28 particles with the Coulomb repulsion 1/r in a periodic 2D cell

28 identical classical particles lie in a periodic cell of area 28, which is a 1 : √3 rectangle. They and their images interact by v(r) = 1/r, in a uniform neutralizing background. Enclose e₀, the least value of the energy per particle e.

Bounds, including those on the frustration, are rounded outwards (lower ones down, upper ones up) after allowing for numerical error, which can move even a round value. Gaps come from the printed bounds.

The edges are 4.021, 6.964, and the wave exp(2πik·x) with indices (n₁ n₂) has k² = q/48.497, where q = 3n₁² + n₂². Take Ewald's split v = s + w with s = erfc(√π r)/r, and let a hat denote the Fourier transform. Then e = b + ½ Σ s(r) + ½ Σ m ŵ(k). The first sum is over a particle's partners and images, averaged over particles, and the second over k ≠ 0, with m = |Σ exp(2πik·x)|²/784. The constant is b = [−ŝ(0) − w(0)]/2 = −2. Both sums are nonnegative, so e₀ ≥ −2.0001.

A Bravais lattice fits if its reciprocal basis has integer indices with determinant ±28. The best found are:
basis | q | first three r (partners) | ½ Σ s | ½ Σ m ŵ | e, at most
(0 7) (4 3) | 49, 57 | 1.005 (2), 1.084 (2), 1.149 (2) | 0.02123 | 0.02123 | −1.9575
(4 0) (2 7) | 48, 61 | 0.995 (2), 1.122 (4), 1.799 (4) | 0.02151 | 0.02151 | −1.9569
(0 7) (4 2) | 49, 52 | 1.005 (2), 1.035 (2), 1.227 (2) | 0.0226 | 0.0226 | −1.9548
(4 0) (1 7) | 48, 52 | 0.995 (2), 1.035 (2), 1.252 (2) | 0.02322 | 0.02322 | −1.9535
None of 304 numerical descents beats the first.

Following Delsarte and Yudin, move a function g(x) = Σ g_k cos(2πk·x)/28 from the first sum to the second. Both stay nonnegative if g lies below s summed over images and g_k ≥ −ŵ(k), and the bound rises by [g₀ − g(0)]/2. Linear programs find g, and Taylor bounds on boxes prove the inequality. Gaps are relative to the 0.0425 between b and the upper bound. Unused waves have g_k = 0, so their ½ Σ m ŵ is dropped, which is listed for the best trial on the same scale. The relaxed (dual) optimum can give an unused wave an impossible m ≤ −0.002, and the first with k² < 5.5 is named.
q up to | waves | lower bound | gap | dropped | violated | seconds
16 | 32 | −1.9948 | 88% | 50% | m(1 4) = −0.34 | 0.2
31 | 60 | −1.9833 | 61% | 50% | m(0 6) = −0.35 | 0.4
52 | 102 | −1.9748 | 41% | 22% | m(5 0) = −0.27 | 0.6
108 | 192 | −1.9600 | 5.9% | under 0.1% | m(6 1) = −0.077 | 0.5
163 | 298 | −1.9593 | 4.2% | under 0.1% | m(0 13) = −0.18 | 1.1
244 | 444 | −1.9593 | 4.2% | under 0.1% | m(7 10) = −0.077 | 1.3
So −1.9593 ≤ e₀ ≤ −1.9575.

Some waves of the best certificate, with m averaged over those related by symmetry (uncertified; 0 means zero within the solvers' tolerance):
indices | number | q | k | ŵ | ŵ + g_k | m, relaxed | m, trial
(0 1) | 2 | 1 | 0.144 | 5.01 | 5.06 | 0 | 0
(1 0) | 2 | 3 | 0.249 | 2.14 | 2.18 | 0 | 0
(0 2) | 2 | 4 | 0.287 | 1.64 | 1.68 | 0 | 0
(0 6) | 2 | 36 | 0.862 | 0.0357 | 0.0160 | 0 | 0
(2 5) | 4 | 37 | 0.873 | 0.0327 | 0.0145 | 0 | 0
(1 6) | 4 | 39 | 0.897 | 0.0274 | 0.0113 | 0 | 0
(3 4) | 4 | 43 | 0.942 | 0.0194 | 0.00432 | 0 | 0
(2 6) | 4 | 48 | 0.995 | 0.0127 | 0.00082 | 0 | 0
(4 0) | 2 | 48 | 0.995 | 0.0127 | 1.3×10⁻⁵ | 0 | 0
(0 7) | 2 | 49 | 1.005 | 0.0117 | 0 | 0.17 | 1
(4 1) | 4 | 49 | 1.005 | 0.0117 | 0 | 0.073 | 0
(1 7) | 4 | 52 | 1.035 | 0.00912 | 0 | 0.16 | 0
(3 5) | 4 | 52 | 1.035 | 0.00912 | 0 | 0.22 | 0
(4 2) | 4 | 52 | 1.035 | 0.00912 | 0 | 0.098 | 0
(4 3) | 4 | 57 | 1.084 | 0.00607 | 0 | 0.34 | 0.50
(2 7) | 4 | 61 | 1.122 | 0.00440 | 0 | 0.11 | 0
(3 6) | 4 | 63 | 1.140 | 0.00375 | 0 | 0.099 | 0
(0 8) | 2 | 64 | 1.149 | 0.00347 | 0 | 0.21 | 0
(4 4) | 4 | 64 | 1.149 | 0.00347 | 0 | 0.15 | 0.50
(1 8) | 4 | 67 | 1.175 | 0.00274 | 0 | 0.088 | 0
(4 10) | 4 | 148 | 1.747 | 6.83×10⁻⁶ | 0.00027 | 0 | 0.50
Over all waves, and from unrounded values, the trial's ½ Σ (ŵ + g_k) m is 16% of the gap, with 16% from (4 10), and its pairs' s − g is the rest.

The infinite triangular crystal has e = −1.96052. This cell provably frustrates it, by between 0.0012 and 0.0031 per particle.